Classical Heisenberg spins on the hcp lattice, with J₁, J₁′, J₂, J₃ and J₅

The infinite hcp lattice consists of the integer points (x, y, z) with x − y ≡ 0 mod 3 for even z and x − y ≡ 1 mod 3 for odd z, with metric R² = x² + xy + y² + 2z². Each site has a classical unit vector S in three dimensions, and H = Σ J Sᵢ·Sⱼ, counting each pair once, with couplings labelled by symmetry class.

class | R² | example | pairs per site
1 | 3 | (0,0,0) to (1,1,0), Δz = 0 | 3
1′ | 3 | (0,0,0) to (1,0,1), Δz = ±1 | 3
2 | 6 | (0,0,0) to (0,2,1) | 3
3 | 8 | (0,0,0) to (0,0,2) | 1
5 | 11 | (0,0,0) to (1,1,2) | 6

Bound the ground-state energy per site, E₀, for (J₁, J₁′, J₂, J₃, J₅) = (6, −5, 3, 2, −1), (10, 5, 4, −2, 1), (12, 12, −2, 4, 7) and (6, 5, 2, −1, 1).

Decimal bounds are rounded outwards (lower ones down, upper ones up). The field that saturates the spins is rounded up, and gaps come from the printed bounds.

The Luttinger–Tisza method relaxes |S| = 1 on every site to ⟨|S|²⟩ = 1 on average. The energy is then a quadratic form in Fourier modes, so E₀ ≥ min λ(k), where λ is the lowest eigenvalue of Λ = ½ Σ J e^(ik·r), summed over the separations r from one sublattice to another. Here k·r = ux + vy + wz, and the sublattices are those of (0,0,0) and (1,0,1). The nonzero upper entries are
Λ₁₁ = Λ₂₂ = J₁(cos(2u−v) + cos(u+v) + cos(u−2v)) + J₃ cos 2w + J₅(cos(2u−v+2w) + cos(2u−v−2w) + cos(u+v+2w) + cos(u+v−2w) + cos(u−2v+2w) + cos(u−2v−2w))
Λ₁₂ = (1/2)J₁′(e^(i(u+w)) + e^(i(u−w)) + e^(i(−v+w)) + e^(i(−v−w)) + e^(i(−u+v+w)) + e^(i(−u+v−w))) + (1/2)J₂(e^(i(2u−2v+w)) + e^(i(2u−2v−w)) + e^(i(2v+w)) + e^(i(2v−w)) + e^(i(−2u+w)) + e^(i(−2u−w)))

Symmetric points of the zone, with some exact eigenvalues, are:
k₁ = (0°, 0°, 0°): 3J₁ − 3J₁′ − 3J₂ + J₃ + 6J₅, 3J₁ + 3J₁′ + 3J₂ + J₃ + 6J₅
k₂ = (0°, 0°, 90°): 3J₁ − J₃ − 6J₅ (×2)
k₃ = (120°, 0°, 0°): (2J₃ − 3J₁ − 6J₅)/2 (×2)
k₄ = (60°, −60°, 0°): J₁′ + J₃ − J₁ − 3J₂ − 2J₅, 3J₂ + J₃ − J₁ − J₁′ − 2J₅
k₅ = (120°, 0°, 90°): (6J₅ − 3J₁ − 2J₃)/2 (×2)
k₆ = (120°, 60°, 90°): 2J₅ − J₁ − J₃ (×2)

For (6, −5, 3, 2, −1), in terms of each class's mean C = ⟨Sᵢ·Sⱼ⟩, the energy per site is E = 18C₁ − 15C₁′ + 9C₂ + 2C₃ − 6C₅ ≥ −50. A squared sum of the spins a, b, c, … of a cluster is never negative, and averaging it over the cluster's symmetry images constrains these means. Brackets give the classes of its pairs. Elaborate squares can do better than simple ones, but are listed only where they match the best bound from λ.
On the 5-site cluster a (1,0,−1), b (0,0,0), c (1,1,0), d (−1,1,1), e (0,2,1) [bc, de in class 1; ab, ac, bd, ce in 1′; be, cd in 2; ad, ae in 5], L₁ = ⟨|b + c + d + e − a|²⟩ = 5 + 4C₁ + 4C₂ − 4C₅ ≥ 0.
On the regular tetrahedron a (2,−1,0), b (0,0,0), c (1,1,0), d (1,0,1) [ab, ac, bc in 1; ad, bd, cd in 1′], ⟨|a + b + c − d|²⟩ = 4 + 6C₁ − 6C₁′, so L₂ = 2 + 3C₁ − 3C₁′ ≥ 0.
On (0,0,0), (0,2,1), (0,0,2) [ab, bc in 2; ac in 3], L₃ = ⟨|a + b + c|²⟩ = 3 + 4C₂ + 2C₃ ≥ 0.
On (0,0,0), (1,1,0), (−1,2,0) [all pairs in class 1], ⟨|a + b + c|²⟩ = 3 + 6C₁, so L₄ = 1 + 2C₁ ≥ 0.
On a (0,0,0), b (1,1,0), c (−1,1,1), d (0,2,1), e (0,0,2), f (1,1,2) [ab, cd, ef in 1; ac, bd, ce, df in 1′; ad, bc, cf, de in 2; ae, bf in 3; af, be in 5], ⟨|b + c + f − a − d − e|²⟩ = 6 − 6C₁ − 8C₁′ + 8C₂ + 4C₃ − 4C₅, so L₅ = 3 − 3C₁ − 4C₁′ + 4C₂ + 2C₃ − 2C₅ ≥ 0. So E + 56/3 = (5/4)L₁ + (13/3)L₂ + (1/2)L₃ + (3/4)L₄ + (1/2)L₅ ≥ 0.
In floating point, λ = 8, 22, −4, −16, −14, −10 at the symmetric points. The least found is −129/8, at k = (60°, −60°, 29°). A grid of N steps along each reciprocal period misses at most B(2π/N)²/8, where B sums bounds on Λ's second derivatives in those phases. With B = 206/3, the grids N = 8, 64, 8192 (refined only where needed, in interval arithmetic) have the least λ = −16.1059, −16.1246, −129/8, and so prove E₀ ≥ −21.5, −16.208, −16.1251, in 1 s.
Coplanar spins at azimuth k·r + φ on the site at r (one φ for each sublattice), with k = (60°, −60°, 29°), φ = (0°, −60°), all at polar angle 90° (as whenever none is given), have C = (−1/3, 0.2915399, −0.8746197, 0.5299193, −0.1766398) and E ≤ −16.1249. So −16.1251 ≤ E₀ ≤ −16.1249. Relative to the size of the upper bound, the gaps were 210% (bonds), 16% (squares) and 0.0012% (Luttinger–Tisza, all from the grid and rounding). The lower bound used only ⟨|S|²⟩ = 1, so it holds for every mode. The uniform mode has eigenvalue 8, so at magnetization M, E ≥ −16.1251 + 24.1251M², and a field h ≥ 48.26, which adds −hM, saturates the spins.

For (10, 5, 4, −2, 1), E = 30C₁ + 15C₁′ + 12C₂ − 2C₃ + 6C₅ ≥ −65.
On the regular octahedron a (0,0,0), b (1,1,0), c (−1,2,0), d (1,0,1), e (−1,1,1), f (0,2,1) [ab, ac, bc, de, df, ef in 1; ad, ae, bd, bf, ce, cf in 1′; af, be, cd in 2], ⟨|a + b + c + d + e + f|²⟩ = 6 + 12C₁ + 12C₁′ + 6C₂, so L₆ = 1 + 2C₁ + 2C₁′ + C₂ ≥ 0.
On the tetrahedron a (0,0,0), b (1,1,0), c (1,0,1), d (2,−1,2) [ab in 1; ac, bc, cd in 1′; ad, bd in 5], ⟨|a + b − c + d|²⟩ = 4 + 2C₁ − 6C₁′ + 4C₅, so L₇ = 2 + C₁ − 3C₁′ + 2C₅ ≥ 0.
On the tetrahedron a (0,0,0), b (1,1,0), c (−1,2,0), d (0,0,2) [ab, ac, bc in 1; ad in 3; bd, cd in 5], L₈ = ⟨|b + c + 2d − a|²⟩ = 7 − 2C₁ − 4C₃ + 8C₅ ≥ 0. So E + 43/2 = 2L₂ + 12L₆ + L₇ + (1/2)L₈ ≥ 0.
Here λ = 7, 26, −20, −21, −10, −6 at the symmetric points. The least found is −169/8, at k = (89°, −31°, 0°). With B = 363/4, the grids N = 8, 64, 8192 have the least λ = −21, −21.1246, −169/8, and so prove E₀ ≥ −28.0, −21.24, −21.1251, in 0.9 s.
Coplanar spins with k = (151°, 0°, 0°), φ = (0°, 180°) have C = (−0.40644, 0.24975, −0.68661, 1, −0.40644) and E ≤ −21.1249. So −21.1251 ≤ E₀ ≤ −21.1249. The gaps were 208% (bonds), 1.8% (squares) and 0.00095% (Luttinger–Tisza, all from the grid and rounding).

For (12, 12, −2, 4, 7), E = 36C₁ + 36C₁′ − 6C₂ + 4C₃ + 42C₅ ≥ −124.
On a (−1,1,−1), b (0,0,0), c (1,1,0), d (−1,2,0), e (1,0,1), f (0,2,1) [bc, bd, cd, ef in 1; ab, ad, be, ce, cf, df in 1′; ac, bf, de in 2; ae, af in 5], ⟨|b + c + d − a − e − f|²⟩ = 6 + 8C₁ − 12C₁′ − 6C₂ + 4C₅, so L₉ = 3 + 4C₁ − 6C₁′ − 3C₂ + 2C₅ ≥ 0.
On the sites of L₂, ⟨|a + b + c + d|²⟩ = 4 + 6C₁ + 6C₁′, so L₁₀ = 2 + 3C₁ + 3C₁′ ≥ 0.
On a (0,0,0), b (1,1,0), c (−1,2,0), d (0,0,2), e (1,1,2) [ab, ac, bc, de in 1; ad, be in 3; ae, bd, cd, ce in 5], L₁₁ = ⟨|a + b + c + d + e|²⟩ = 5 + 8C₁ + 4C₃ + 8C₅ ≥ 0.
On the sites of L₇, ⟨|a + b + c + d|²⟩ = 4 + 2C₁ + 6C₁′ + 4C₅, so L₁₂ = 2 + C₁ + 3C₁′ + 2C₅ ≥ 0. So E + 44 = L₄ + 2L₉ + L₁₀ + L₁₁ + 15L₁₂ ≥ 0.
Here λ = 52, −10, −35, −40, −1, −2 at the symmetric points. The least found is −449/11, at k = (120°, 29.7°, 0°). With B = 1123/6, the grids N = 8, 64, 8192 have the least λ = −40, −40.8035, −40.81818, and so prove E₀ ≥ −54.5, −41.03, −40.8182, in 0.6 s.
Coplanar spins with k = (120°, 29.7°, 0°), φ = (0°, −120°) have C = (−0.411962, −0.242264, 0.660603, 1, −0.411962) and E ≤ −40.8181. So −40.8182 ≤ E₀ ≤ −40.8181. The gaps were 204% (bonds), 7.8% (squares) and 0.00024% (Luttinger–Tisza, all from the grid and rounding).

For (6, 5, 2, −1, 1), E = 18C₁ + 15C₁′ + 6C₂ − C₃ + 6C₅ ≥ −46.
On a (2,−1,0), b (0,0,0), c (1,1,0), d (1,0,1), e (2,−1,2), f (0,0,2), g (1,1,2) [ab, ac, bc, ef, eg, fg in 1; ad, bd, cd, de, df, dg in 1′; ae, bf, cg in 3; af, ag, be, bg, ce, cf in 5], L₁₃ = ⟨|2a + 2b + 2c + d + 2e + 2f + 2g|²⟩ = 25 + 48C₁ + 24C₁′ + 24C₃ + 48C₅ ≥ 0. So E + 105/8 = 6L₆ + (1/8)L₁₃ + 4(1 − C₃) ≥ 0.
Here λ = 2, 13, −13, −10, −5, −3 at the symmetric points. The least found is −105/8, at k = (112°, 0°, 0°).
Coplanar spins with k = (112°, 0°, 0°), φ = (0°, 180°) have C = (−0.4895177, −0.0835956, 0.1462265, 1, −0.4895177) and E ≤ −13.1249. So −105/8 ≤ E₀ ≤ −13.1249. The gaps were 250% (bonds) and 0.00076% (squares, at the level of rounding).